Frustrating spins 2 on a pair of edge-sharing tetrahedra

All 6 sites have spin s = 2. H = Σ J Sᵢ·Sⱼ over 11 bonds:
J = 2 on 2–3, 2–4, 2–5, 2–6
J = 1 on 1–2
J = x on 1–3, 1–4, 1–5, 1–6, 3–4, 5–6
As x rises from 0, bound the first point x* at which the ground state's total spin changes.

Bounds are rounded outwards (lower ones down, upper ones up), and the intercepts and slopes of the states' lines are rounded up. Percentages come from the printed bounds.

Write H = A + xB. For x ≤ 0, Lieb–Mattis applies to the sublattices {1,3,4,5,6} and {2}, of spins 5×2 = 10 and 2, so S = 8. Let E be the lowest energy with S = 8, and F that of the other 12 sectors. Certified diagonalization (<0.1 s) gives, at x = 0:
S | multiplets | energy ≥ | slope ⟨B⟩ ≤
4 | 285 | −32.001 | −9.999
5 | 240 | −33.709 | −3.145
6 | 180 | −35.595 | 4.812
7 | 120 | −37.623 | 13.836
8 | 70 | −39.766 | 23.904
9 | 35 | −23.666 | 23.852
10 | 15 | −5.682 | 23.850
11 | 5 | 14.202 | 23.899
The 5 sectors left out have energy ≥ −28.001.

Split B into solvable pieces, with S(…) summing spins:
  0.5 S(1,3,4)² ≥ 0; likewise S(1,5,6)²
Subtract the squares' s(s+1) terms, 3×6 = 18. So B ≥ −18. By Weyl, F ≥ −37.623 − 18x while E's state at x = 0 gives E ≤ −39.765 + 23.904x, so x* ≥ 2.142/41.904 ≥ 0.0511.

E and F are concave, so they lie above their chords and below their states' lines ⟨A⟩ + x⟨B⟩. The spin holds while one of E's lines is under F's chords, and has changed once one of F's lines is under E's chords. A coarse scan first finds the spin changed at x = 0.5, so start there.
x = 0.5: E ≥ −27.834 with line −39.736 + 23.807x, and F ≥ −37.001 (S = 4) with line −31.999 − 9.999x.
  −39.765 + 23.904x minus F's chord is −2.142 at 0 and 9.188 at 0.5, so x* ≥ 0.5×2.142/11.33 ≥ 0.094.
  S = 7's line from x = 0, −37.622 + 13.836x, minus E's chord is 2.144 at 0 and −2.87 at 0.5, so x* ≤ 0.5×2.144/5.014 ≤ 0.214.
x = 0.15: E ≥ −36.182 with line −39.763 + 23.884x, and F ≥ −35.55 (S = 7) with line −37.62 + 13.804x.
  [0, 0.15] is safe: at worst, at 0.15, −36.180 < −35.550.
  −39.763 + 23.884x minus F's chord is −0.6304 at 0.15 and 9.18 at 0.5, so x* ≥ 0.15 + 0.35×0.6304/9.8104 ≥ 0.172.
  −37.62 + 13.804x minus E's chord is 0.6326 at 0.15 and −2.884 at 0.5, so x* ≤ 0.15 + 0.35×0.6326/3.5166 ≤ 0.213.
x = 0.23: E ≥ −34.271 with line −39.761 + 23.871x, and F ≥ −34.495 (S = 6) with line −35.587 + 4.754x.
  −39.761 + 23.871x minus F's chord is −0.63035 at 0.15 and 0.22433 at 0.23, so x* ≥ 0.15 + 0.08×0.63035/0.85468 ≥ 0.2090.
  −37.62 + 13.804x minus E's chord is 0.6326 at 0.15 and −0.17408 at 0.23, so x* ≤ 0.15 + 0.08×0.6326/0.80668 ≤ 0.2128.
x = 0.21: E ≥ −34.7483 with line −39.7618 + 23.8742x, and F ≥ −34.7221 (S = 7) with line −37.6174 + 13.7881x.
  [0.15, 0.21] is safe: at worst, at 0.21, −34.748 < −34.723.
  −39.7618 + 23.8742x minus F's chord is −0.026118 at 0.21 and 0.224266 at 0.23, so x* ≥ 0.21 + 0.02×0.026118/0.250384 ≥ 0.2120.
  −37.6174 + 13.7881x minus E's chord is 0.026401 at 0.21 and −0.175137 at 0.23, so x* ≤ 0.21 + 0.02×0.026401/0.201538 ≤ 0.2127.

So 0.2120 ≤ x* ≤ 0.2127. The width is 0.33% of the lower end, and Weyl's bound reached 24% of that end. To first order in x, S = 7 would cross at (−37.623 + 39.766)/(23.904 − 13.836) ≈ 0.213. Classical spins start to cant near 0.222. Further diagonalization finds a ground state with S = 7 at x = 0.214; S = 4 at x = 0.5, 1 and 1.5; S = 2, 3 or 4 (tied to rounding) at x = 2; S = 2 at x = 3; S = 0 at x = 5 and 10.